Is there a gap in a chain of 4 species with biased exchange?

Each site of an infinite chain has the states |0⟩, |1⟩, |2⟩, |3⟩, and H = Σhᵢ, where hᵢ acts on 2 consecutive sites as P₁ + P₂ + 3P₃ + 2P₄ + 2P₅, with orthogonal projectors on
P₁: 2|02⟩ − 3|20⟩
P₂: |03⟩ − 4|30⟩
P₃: |12⟩ − 4|21⟩
P₄: |13⟩ − 2|31⟩
P₅: |23⟩ − 4|32⟩
Bound Δ, the infimum of the positive spectrum over all finite defects and domain walls between zero-energy states.

All bounds are rounded outwards (lower ones down, upper ones up). The factor after “at least” comes from the printed bounds, and is rounded down.

The moves conserve the counts N(1), N(2) and N(3). Up to period 3, the repeating patterns on which no term acts are 0, 1, 2, 3, 01, 001 and 011.

Upper bounds. H maps a finite defect in such patterns only to other shapes and positions of it, and any positive level among these is at least Δ (z is the Bloch phase per step, tried at ±1). A search of hundreds of defects for low levels gave these examples:
- …111 2 111… only hops, in steps of 1. On it 17H = 51 − 12z − 12z⁻¹. At z = 1 this is 27/17.
- …000 3 000… only hops, in steps of 1. On it 17H = 17 − 4z − 4z⁻¹. At z = 1 this is 9/17.
- …000 2 000… only hops, in steps of 1. On it 13H = 13 − 6z − 6z⁻¹. At z = 1 this is 1/13.

On 3 sites, h₁+h₂ splits the strings on which it acts into connected classes. Those with the lowest nonzero levels are:
002 020 200 (and 1 more with this spectrum): [[4,−6,0], [−6,13,−6], [0,−6,9]]/13, eigenvalues 0, 7/13, 19/13
003 030 300 (and 1 more with this spectrum): [[1,−4,0], [−4,17,−4], [0,−4,16]]/17, eigenvalues 0, 13/17, 21/17
012 021 201: [[39,−156,0], [−156,692,−102], [0,−102,153]]/221, characteristic polynomial x(221x² − 884x + 471), eigenvalues 0, 0.633, 3.37
013 031 301: [[34,−68,0], [−68,141,−20], [0,−20,80]]/85, characteristic polynomial x(85x² − 255x + 162), eigenvalues 0, 0.913, 2.09
023 032 203 230 302 320: [[94,−104,−102,0,0,0], [−104,429,0,0,−52,0], [−102,0,166,−52,0,0], [0,0,−52,234,0,−104], [0,−52,0,0,276,−102], [0,0,0,−104,−102,569]]/221, eigenvalues 0, 0.773, 0.996, 1.26, 2.13, …
102 120 210: [[68,−102,0], [−102,192,−156], [0,−156,624]]/221, characteristic polynomial x(221x² − 884x + 636), eigenvalues 0, 0.941, 3.06
103 130 310: [[5,−20,0], [−20,114,−68], [0,−68,136]]/85, characteristic polynomial x(85x² − 255x + 138), eigenvalues 0, 0.709, 2.29

Lower bounds. Let εₘ be the least nonzero level of m consecutive terms with open ends. Terms more than 1 apart commute, so their products are ≥ 0, and ‖h‖ ≤ 3. Squaring the block and adding its translates, as Knabe did, then gives Δ ≥ (mεₘ − 3)/(m − 1), which no length below makes positive. A semidefinite program also finds a γ for which H² − γH splits into positive m-term pieces and positive distant products, so Δ ≥ γ.
m | largest matrix | εₘ ≥ | in the class of | unknowns in the program | γ | seconds
2 | 6 | 7/13 | 002 | 5 | 0.0769230 | 0.04
3 | 12 | 0.3465 | 0012 | – | not run | 0.03
4 | 30 | 0.2404 | 00012 | – | not run | 0.06
5 | 90 | 0.1883 | 000012 | – | not run | 0.2

A short certificate, checked exactly, is M = {h₁,h₂} + ΣᵢΣ_P aᵢ(P) g(P) Pᵢ ≥ 0, where h = Σg(P) P:
projector | g | a₁, a₂ | g − Σa
P₁ | 1 | 6/13, 6/13 | 1/13
P₂ | 1 | 1/3, 23/39 | 1/13
P₃ | 3 | 1, 25/13 | 1/13
P₄ | 2 | 2/3, 49/39 | 1/13
P₅ | 2 | 1/2, 37/26 | 1/13
The anticommutators have total weight 1 at distance 1, as in H², and farther terms commute and have products ≥ 0. So the translates of M add up to at most H² − (1/13)H, and Δ ≥ 1/13. On each class of connected states on which a term acts, M is
002 020 200 (and 1 more with this spectrum): [[24,−60,36], [−60,150,−90], [36,−90,54]]/169, eigenvalues 0 (×2), 228/169
003 030 300 (and 1 more with this spectrum): [[391,−1720,624], [−1720,7725,−3380], [624,−3380,3536]]/11271, eigenvalues 0, 0.151, 0.883
012 021 201: [[975,−4524,936], [−4524,21000,−4356], [936,−4356,918]]/2873, eigenvalues 0, 0.00503, 7.96
013 031 301: [[1666,−3488,624], [−3488,7353,−1508], [624,−1508,1040]]/3315, eigenvalues 0, 0.220, 2.81
023 032 203 230 302 320: eigenvalues 0, 0.183, 0.274, 0.935, 3.22, …
102 120 210: [[408,−846,936], [−846,2127,−3432], [936,−3432,8112]]/2873, eigenvalues 0, 0.286, 3.42
103 130 310: [[115,−772,624], [−772,5220,−4264], [624,−4264,3536]]/3315, eigenvalues 0, 0.0102, 2.67
112 121 211 (and 1 more with this spectrum): eigenvalues 0, 1.46, 8.31
113 131 311 (and 1 more with this spectrum): [[490,−1292,624], [−1292,3468,−1768], [624,−1768,1040]]/975, eigenvalues 0, 0.133, 4.99
123 132 213 231 312 321: eigenvalues 0, 0.115, 0.126, 5.48, 7.71, …
223 232 322 (and 1 more with this spectrum): [[629,−2724,832], [−2724,11949,−4212], [832,−4212,3536]]/3757, eigenvalues 0, 0.487, 3.80

The certificate meets the last defect's level, so Δ = 1/13 exactly. The level ε₅ exceeds Δ by a factor of at least 2.4.